A two-dimensional exciton near a metal gate

At the distance d = 20 begins a metal, so v = 1/r − 1/√(r² + 1600). In excitonic units the relative motion in the continuum plane has H = −½∇² + V, with V = −v. Enclose E, the second level with angular momentum m = 1.

Bounds are rounded outwards (lower ones down, upper ones up), and coefficients so as to raise the parabola. Gaps and percentages come from the printed numbers.

On radial functions, with measure r dr, H = −½(d²/dr² + (1/r)d/dr) + 0.5/r² + V. Near 0, v ≈ 1/r − 0.025, and far out v ≈ 800/r³. Since V ≥ −1/r, the Coulomb level with one node, n = 5/2, gives E ≥ −1²/(2·2.5²) = −2/25. V is concave in r², so it lies below the parabola −0.06346 + 0.00009569r² that touches at r = 17. Its frequency is ω = √0.00019138, so E ≤ −0.06346 + 4ω ≤ −0.00812.

Some values, each from the unrounded v:
r | r·v | V | parabola
0.3 | 0.993 | −3.31 | −0.0635
0.9 | 0.978 | −1.09 | −0.0634
2 | 0.950 | −0.475 | −0.0631
5 | 0.876 | −0.175 | −0.0611
7 | 0.828 | −0.118 | −0.0588
9 | 0.780 | −0.0867 | −0.0557
10 | 0.757 | −0.0757 | −0.0539
20 | 0.553 | −0.0276 | −0.0252
50 | 0.219 | −0.00438 | 0.176

Temple's E ≥ ⟨H⟩ − variance/(ρ − ⟨H⟩) needs a floor ρ under all but two levels of m = 1. Counting nodes in a staircase below V gives ρ = −0.0192.

Lehmann's and Ritz's bounds from r (1 + (α − 2/3)r)exp(−αr), with a geometric sequence of α chosen afresh in each row. The moments (uncertified) are Ritz's, and the variance is that of the mixture with the highest Temple bound. Gaps are relative to the binding at the best upper bound.
functions | first α | ratio | ⟨r⟩ | ⟨v⟩ | variance | lower | upper | gap/binding | seconds, given the α
2 | 0.39 | 1.2 | 9.11 | 0.133 | 1.3e-7 | −0.0556947 | −0.0556909 | 6.8e-5 | 0.01
3 | 0.28 | 1.2 | 9.07 | 0.134 | 3.4e-9 | −0.055692619 | −0.055692582 | 6.6e-7 | 0.01

So −0.055692619 ≤ E ≤ −0.055692582. Half of the variance comes from r < 4.7 with two functions, and from r < 22 with 3. Relative to the binding energy, the earlier lower bound falls short of the best upper one by 44% (Coulomb).

Varying d:
d | lower | upper
7 | −0.021170 | −0.021169
14 | −0.046212 | −0.046211
20 | −0.055693 | −0.055692
28 | −0.062402 | −0.062401
56 | −0.071105 | −0.071104